Li²⁺ in a spherical cavity with a screening cloud and a Robin wall: local-energy bounds

In atomic units, H = −½∇² − 3/r + 6 − 8r² acts in the 3D continuum region r < 0.5, with ∂ψ/∂r = −2ψ at r = 0.5. The terms after the first two are the potential of a uniform cloud of charge −2 that fills the ball. Bound E, the lowest level with ℓ = 1, from both sides. Levels are counted within that sector.

Bounds are rounded outwards (lower ones down, upper ones up). Gaps come from the printed numbers.

Put r = ½x and write the radial function as r f(x). On 0 < x < 1,
  Hf = [−2x f″ − 8f′ − (6 − 6x + 2x³)f]/x.
The boundary condition is f′(1) = −2f(1). If f > 0 inside, E lies between the extremes of the local energy e = Hf/f (Barta). For e to stay finite, f needs f′(0) = −(3/4)f(0) (the cusp).

For f = a₀ + a₁x + a₂x² that means 3a₀ + 4a₁ = 0 and 2a₀ + 3a₁ + 4a₂ = 0, so f = 16 − 12x + x². Then e = (148 − 78x − 26x² + 24x³ − 2x⁴)/(16 − 12x + x²), which is least at x = 0 and greatest at x = 1, so 9.25 ≤ E ≤ 13.2.

Degree 3 allows:
  f = 24 − 18x − x² + 2x³,
  f′ = −18 − 2x + 6x²,
  f″ = −2 + 12x,
  x·Hf = 272x − 174x² − 66x³ + 48x⁴ + 2x⁵ − 4x⁶,
  e = (272 − 174x − 66x² + 48x³ + 2x⁴ − 4x⁵)/(24 − 18x − x² + 2x³).
Expand both polynomials in x^j(1 − x)^(5 − j):
j | numerator | denominator | ratio
0 | 272 | 24 | 11.333
1 | 1186 | 102 | 11.627
2 | 1958 | 167 | 11.725
3 | 1526 | 131 | 11.649
4 | 564 | 49 | 11.510
5 | 78 | 7 | 11.143
The denominators are positive, so f has no other zero and e is a weighted mean of the ratios. Rows 5 and 2, rounded outwards, prove 11.142 ≤ E ≤ 11.725.

Degree 7 does better:
  f = 9268 − 6951x − 445x² + 1129x³ − 412x⁴ + 137x⁵ + 8x⁶ − 11x⁷,
  f′ = −6951 − 890x + 3387x² − 1648x³ + 685x⁴ + 48x⁵ − 77x⁶,
  f″ = −890 + 6774x − 4944x² + 2740x³ + 240x⁴ − 462x⁵,
  x·Hf = 106214x − 79680x² − 4908x³ + 12188x⁴ − 3268x⁵ + 56x⁶ + 938x⁷ − 340x⁸ − 16x⁹ + 22x¹⁰,
  e = (106214 − 79680x − 4908x² + 12188x³ − 3268x⁴ + 56x⁵ + 938x⁶ − 340x⁷ − 16x⁸ + 22x⁹)/(9268 − 6951x − 445x² + 1129x³ − 412x⁴ + 137x⁵ + 8x⁶ − 11x⁷).
Expand both polynomials in x^j(1 − x)^(9 − j):
j | numerator | denominator | ratio
0 | 106214 | 9268 | 11.460293
1 | 876246 | 76461 | 11.460038
2 | 3181356 | 277595 | 11.460423
3 | 6668768 | 581898 | 11.460373
4 | 8887676 | 775529 | 11.460147
5 | 7800120 | 680635 | 11.460063
6 | 4500358 | 392697 | 11.460128
7 | 1642546 | 143325 | 11.460290
8 | 343260 | 29953 | 11.459954
9 | 31206 | 2723 | 11.460154
Rows 8 and 2, rounded outwards, prove 11.459953 ≤ E ≤ 11.460423. Subdivision sharpens that to 11.460096 ≤ E ≤ 11.460294, with e least near x = 0.93.

The next level in the sector is Δ ≈ 55.7 higher. Polynomials fitted to flatten e about a numerical solution's energy, checked exactly, give:
degree | lower | upper | gap/Δ | seconds
4 | 11.40 | 11.52 | 0.0022 | 0.006
6 | 11.4595 | 11.4608 | 2.3e-5 | 0.01
8 | 11.4601379 | 11.4601417 | 6.8e-8 | 0.01

At E ≈ 11.46 the eigenfunction's series begins 1 − 0.75x − 0.0480x² + 0.122x³ − 0.0441x⁴ + 0.0137x⁵, and f/9268 begins 1 − 0.75x − 0.0480x² + 0.122x³ − 0.0445x⁴ + 0.0148x⁵. The printed f of degree 7 has ⟨r⟩ ≈ 0.3807, against 0.3807 for the eigenfunction (both uncertified). Its bounds are 3.6e-6 Δ apart, while its mean energy agrees with E to 1e-8 Δ.

Local-energy bounds on the same level with ∂ψ/∂r = −σψ at r = 0.5:
σ | lower | upper
0 | 5.392 | 5.393
2 | 11.460 | 11.461
20 | 27.917 | 27.918
∞ (ψ = 0) | 34.362 | 34.363